Casimir bounds for a Heisenberg magnet on an infinite orthogonal-dimer chain

Site i has spin sᵢ and spin vector Sᵢ (ħ = 1). H is the sum of h over all shifts of the site numbers by multiples of 4. Enclose the ground-state energy per cell, e₀, for
  (a) h = 2S₁·S₂ + 2S₁·S₃ − S₂·S₃ + 2S₂·S₄ + S₃·S₄ + 2S₄·S₅, with all spins 1
  (b) h = S₁·S₂ + S₁·S₃ + 2S₂·S₃ + 2S₂·S₄ + 2S₃·S₄ + 3S₄·S₅, with spin 1 on sites 1, 2 and 3; 1/2 on site 4
  (c) h = 3S₁·S₂ + S₁·S₃ + 2S₂·S₃ + 2S₂·S₄ + 3S₃·S₄ + S₄·S₅, with all spins 1/2
  (d) h = 2S₁·S₂ + 2S₁·S₃ + 2S₂·S₃ − S₂·S₄ − S₃·S₄ − S₄·S₅, with all spins 1/2

Bounds are rounded outwards (lower ones down, upper ones up). Percentages come from the rounded numbers as printed.

(a) Giving each term its own lowest eigenvalue, e₀ ≥ −19. Larger blocks can do better, and the addition of angular momenta solves some of them. Translates of a term count as the same term.

If the spins of two groups of sites add up to p ≥ q, the scalar product of their spin vectors is at least −q(p + 1). Allowing stars (a site with some of its neighbours), write h as the sum of the left sides in
  −S₂·S₃ ≥ −1
  S₁·S₃ ≥ −1·2 = −2
  S₅·(S₄ + S₆ + S₇) ≥ −1·4 = −4
  S₂·(S₁ + S₄) ≥ −1·3 = −3
  S₄·(S₂ + S₃ + S₅) ≥ −4
The shared terms add up: 1 + 1 = 2 for S₁·S₃, S₄·S₅, S₁·S₂, S₂·S₄. So e₀ ≥ −14. Allowing fully connected groups gains nothing. Allowing bipartite blocks (two groups with every bond between them) gains nothing.

For an upper bound, take the state, repeated every four sites, with
  S₁ + S₄ (spin 2) and S₂ + S₃ (spin 2) coupled to spin 0, with scalar product −6
In a group of sites at its largest spin p, Sᵢ acts as sᵢ/p times the group's spin, and an inner bond gives sᵢsⱼ. A bond between separate factors of the state gives ⟨Sᵢᶻ⟩⟨Sⱼᶻ⟩. This gives ⟨h⟩ = 2·(−3/2) + 2·(−3/2) − 1 + 2·(−3/2) − 3/2 = −23/2 = −11.5.

Hence −14 ≤ e₀ ≤ −11.5, a gap of 22% of the trial energy's depth below the spectrum's mean (at 0). A ring of 8 sites gives −12.951 (uncertified).

(b) Term by term, e₀ ≥ −15.

Allowing stars, write h as the sum of the left sides in
  2S₅·S₄ ≥ −2·(1/2)·2 = −2
  S₂·(S₁ + S₃ + S₄) ≥ −1·(7/2) = −7/2
  S₃·(S₁ + S₂ + S₄) ≥ −7/2
  S₄·(S₂ + S₃ + S₅) ≥ −(1/2)·4 = −2
Here 2 + 1 = 3 for S₄·S₅; 1 + 1 = 2 for S₂·S₃, S₂·S₄, S₃·S₄. So e₀ ≥ −11.

Over all pairs of a group with total spin S, Σ Sᵢ·Sⱼ = [S(S+1) − Σ sᵢ(sᵢ+1)]/2. Allowing fully connected groups, write h as the sum of the left sides in
  2S₅·S₄ ≥ −2
  S₄·(S₂ + S₃ + S₅) ≥ −2
  S₁·S₂ + S₁·S₃ + S₂·S₃ ≥ (0 − 3·2)/2 = −3
  S₂·S₃ + S₂·S₄ + S₃·S₄ ≥ (3/4 − 2·2 − 3/4)/2 = −2
Here 2 + 1 = 3 for S₄·S₅; 1 + 1 = 2 for S₂·S₄, S₃·S₄, S₂·S₃. So e₀ ≥ −9. Allowing bipartite blocks gains nothing.

For an upper bound, take the state, repeated every four sites, with
  S₅ and S₄ coupled to spin 1/2 up, with scalar product −1 and ⟨S₄ᶻ⟩ = −1/6, ⟨S₅ᶻ⟩ = 2/3
  the singlet S₂·S₃ = −2
The moments follow from a rule: if spins p and q are coupled to total spin S with Sᶻ = S, the first has the mean z component [S(S+1) + p(p+1) − q(q+1)]/(2S + 2). This gives ⟨h⟩ = 2·(−2) + 3·(−1) = −7.

Hence −9 ≤ e₀ ≤ −7, a gap of 29% of the trial energy's depth below the spectrum's mean (at 0). A ring of 8 sites gives −7.304.

(c) Term by term, e₀ ≥ −9.

Allowing stars, write h as the sum of the left sides in
  2S₁·S₂ ≥ −2·(1/2)·(3/2) = −3/2
  S₃·S₄ ≥ −(1/2)·(3/2) = −3/4
  S₂·(S₁ + S₃ + S₄) ≥ −(1/2)·(5/2) = −5/4
  S₃·(S₁ + S₂ + S₄) ≥ −5/4
  S₄·(S₂ + S₃ + S₅) ≥ −5/4
Here 2 + 1 = 3 for S₁·S₂; 1 + 1 + 1 = 3 for S₃·S₄; 1 + 1 = 2 for S₂·S₃, S₂·S₄. So e₀ ≥ −6.

Allowing fully connected groups, write h as the sum of the left sides in
  2S₁·S₂ ≥ −3/2
  S₃·S₄ ≥ −3/4
  S₅·(S₄ + S₆ + S₇) ≥ −5/4
  2[S₂·S₃ + S₂·S₄ + S₃·S₄] ≥ 2(3/4 − 3·(3/4))/2 = −3/2
Here 2 + 1 = 3 for S₁·S₂; 1 + 2 = 3 for S₃·S₄. So e₀ ≥ −5. Allowing bipartite blocks gains nothing.

For an upper bound, take the state, repeated every four sites, with
  the singlets S₁·S₂ = S₃·S₄ = −3/4
This gives ⟨h⟩ = 3·(−3/4) + 3·(−3/4) = −9/2 = −4.5.

Hence −5 ≤ e₀ ≤ −4.5, a gap of 11% of the trial energy's depth below the spectrum's mean (at 0). A ring of 12 sites gives −4.586.

(d) Term by term, e₀ ≥ −21/4.

Allowing stars, write h as the sum of the left sides in
  −S₂·S₄ ≥ −1/4
  −S₃·S₄ ≥ −1/4
  −S₄·S₅ ≥ −1/4
  S₁·(S₂ + S₃) ≥ −(1/2)·2 = −1
  S₂·(S₁ + S₃) ≥ −1
  S₃·(S₁ + S₂) ≥ −1
Here 1 + 1 = 2 for S₁·S₂, S₁·S₃, S₂·S₃. So e₀ ≥ −15/4 = −3.75.

Allowing fully connected groups, write h as the sum of the left sides in
  −S₂·S₄ ≥ −1/4
  −S₃·S₄ ≥ −1/4
  −S₄·S₅ ≥ −1/4
  2[S₁·S₂ + S₁·S₃ + S₂·S₃] ≥ −3/2
So e₀ ≥ −9/4 = −2.25. Allowing bipartite blocks gains nothing.

For an upper bound, take the state, repeated every eight sites, with
  S₁ and S₂ + S₃ (spin 1) coupled to spin 1/2 down, with scalar product −1 and ⟨S₁ᶻ⟩ = 1/6, ⟨S₂ᶻ⟩ = ⟨S₃ᶻ⟩ = −1/3
  the singlet S₅·S₆ = −3/4
  S₄ᶻ = −1/2, S₇ᶻ = S₈ᶻ = 1/2
Two cells give e₀ ≤ [2·(−1/2) + 2·(−1/2) + 2·(1/4) − (−1/3)·(−1/2) − (−1/3)·(−1/2) + 2·(−3/4) − (1/2)·(1/2) − (1/2)·(1/6)]/2 = −11/6 ≤ −1.8333.

Hence −2.25 ≤ e₀ ≤ −1.8333, a gap of 23% of the trial energy's depth below the spectrum's mean (at 0). A ring of 12 sites gives −2.037.